Sturmian bounds for H₁₁¹⁰⁺ as a capped pentagonal antiprism

Nuclei 1–5 (charge 1) are at height z = 0.6, 0.85 from the z axis, at azimuths 0°, 72°, …, 288°; nuclei 6–10 (charge 1) are at height z = −0.6, 0.85 from the z axis, at azimuths 36°, 108°, …, 324°; nucleus 11 (charge 1) is at (0,0,1.8). They are held fixed. An electron in ℝ³, at distances r₁, …, r₁₁ from them, has H = −½Δ − 1/r₁ − … − 1/r₁₁ in atomic units. We enclose its ground energy E.

Bounds are rounded outwards (lower ones down, upper ones up), and the ratios Mv/v up for E's lower bound and down for its upper one. Gaps and percentages of −E come from the printed bounds.

The point group C₅v makes the sites within {1–5} and {6–10} equivalent. The table gives the distances Rᵢⱼ, the potential of the other charges Zⱼ, and ⟨H⟩ (rounded up) in each nucleus's own 1s orbital. Distances, overlaps and matrices are shown rounded, but used unrounded.
site | to 1–5 | to 6–10 | to 11 | Σ Zⱼ/Rᵢⱼ | 1s energy
1 | 0.999 (×2), 1.62 (×2) | 1.31 (×2), 1.83 (×2), 2.08 | 1.47 | 7.02 | −6.40
6 | 1.31 (×2), 1.83 (×2), 2.08 | 0.999 (×2), 1.62 (×2) | 2.55 | 6.73 | −6.19
11 | 1.47 (×5) | 2.55 (×5) | – | 5.36 | −5.37
Site 1 gives E ≤ −6.40, and merging all 11 units of charge gives E ≥ −60.5.

In the inner product of −½Δ + k²/2, k/rᵢ = Σₙ Pᵢₙ/n, where Pᵢₙ projects on the n² Sturmians of shell n about site i (hydrogen orbitals, all with exponent k). So H ≥ −k²/2 exactly when K = Σ ZᵢPᵢₙ/n is at most k (Birman–Schwinger). Past shell N, replacing 1/n by 1/(N+1) raises K and gives a lower bound on E, while replacing it by 0 gives an upper bound. As Σₙ Pᵢₙ = 1, either leaves a finite matrix.

For N = 1, K ≤ 5.5 + ½Σ ZᵢPᵢ₁, and that sum's nonzero eigenvalues are those of Mᵢⱼ = S(Rᵢⱼ)Zⱼ, with the overlap S(R) = (1+kR)e^(−kR). For a positive v, the top one lies between the least and greatest (Mv)ᵢ/vᵢ (Collatz–Wielandt). At k = 6.1, S(0.999) = 0.016, S(1.31) = 0.0030, S(1.47) = 0.0013, S(1.62) = 0.00057 and the rest are under 0.0005. Here are M, with its columns summed over equivalent sites, and a v:
M | 1–5 | 6–10 | 11 | v | Mv/v
1 | 1.033 | 0.006 | 0.001 | 1 | 1.041
6 | 0.006 | 1.033 | <0.001 | 1 | 1.040
11 | 0.006 | <0.001 | 1 | 1 | 1.007
So K ≤ 5.5 + 1.041/2 ≤ 6.1, and E ≥ −18.605.
For the upper bound, K ≥ Σ ZᵢPᵢ₁. At k = 2.35, S(0.999) = 0.320, S(1.31) = 0.188, S(1.47) = 0.141, S(1.62) = 0.107, S(1.83) = 0.073, S(2.08) = 0.044 and S(2.55) = 0.018. Here are M, with its columns summed over equivalent sites, and a v:
M | 1–5 | 6–10 | 11 | v | Mv/v
1 | 1.855 | 0.565 | 0.141 | 2 | 2.489
6 | 0.565 | 1.855 | 0.018 | 2 | 2.428
11 | 0.703 | 0.088 | 1 | 1 | 2.582
So K reaches 2.428 ≥ 2.35, and E ≤ −2.76125.

More shells, with k tuned, give these bounds in interval arithmetic. Only functions invariant under C₅v are needed, as the ground state is positive.
N | functions | tail 11/(N+1) | lower | upper | gap/(−E) | time
1 | 3 | 11/2 | −18.2 | −2.8 | 182% | 20 ms
2 | 11 | 11/3 | −10.3 | −4.9 | 64% | 20 ms
3 | 26 | 11/4 | −8.75 | −6.82 | 23% | 20 ms
4 | 50 | 11/5 | −8.51 | −7.94 | 6.8% | 20 ms
6 | 134 | 11/7 | −8.457 | −8.411 | 0.54% | 30 ms
8 | 282 | 11/9 | −8.449 | −8.433 | 0.19% | 70 ms
12 | 837 | 11/13 | −8.4449 | −8.4404 | 0.053% | 0.6 s
16 | 1856 | 11/17 | −8.4441 | −8.4421 | 0.024% | 3.7 s
From N = 8 to 16 the gap falls like N^−3.0. The upper bound passes site 1's −6.40 by N = 3. An uncertified Ritz calculation in 509 Gaussians gives −8.4432.

A cut only misprices the weight beyond it. Here, uncertified, are the N = 16 trial state's weights ⟨Pᵢₙ⟩ in percent, the Gaussians' ⟨1/rᵢ⟩ = −∂E/∂Zᵢ, and the same derivative of the N = 2 lower bound.
site | n=1 | 2 | 3 | 4 | 5 | 6 | n>6 | ⟨1/rᵢ⟩ | at N=2
1 | 9.1 | 25.4 | 35.0 | 22.8 | 6.1 | 0.7 | 0.9 | 0.961 | 1.56
6 | 6.1 | 19.8 | 33.5 | 27.8 | 10.2 | 1.5 | 1.1 | 0.865 | 1.53
11 | 0.7 | 5.0 | 18.0 | 32.3 | 27.7 | 11.6 | 4.7 | 0.600 | 1.26
So ⟨−½Δ⟩ ≈ −8.443 + 5×0.961 + 5×0.865 + 0.600 ≈ 1.3. Cutting only some sites from 12 shells to 2 drops the lower bound from −8.445 to −9.204 for {6–10} (9.0% of −E), −8.960 for {1–5} (6.1%) and −8.687 for {11} (2.9%).

Changing the charge of {1–5}, at N = 12:
charge | E
0.25 | [−5.3380, −5.3335]
0.5 | [−6.2707, −6.2665]
0.75 | [−7.3001, −7.2962]
1 | [−8.4449, −8.4404]
1.25 | [−9.6983, −9.6914]
1.5 | [−11.037, −11.025]
E is concave in it, with slope −5⟨1/r₁⟩. So the chords from 1 to 0.75 and 1.25 prove 0.91 ≤ ⟨1/r₁⟩ ≤ 1.01.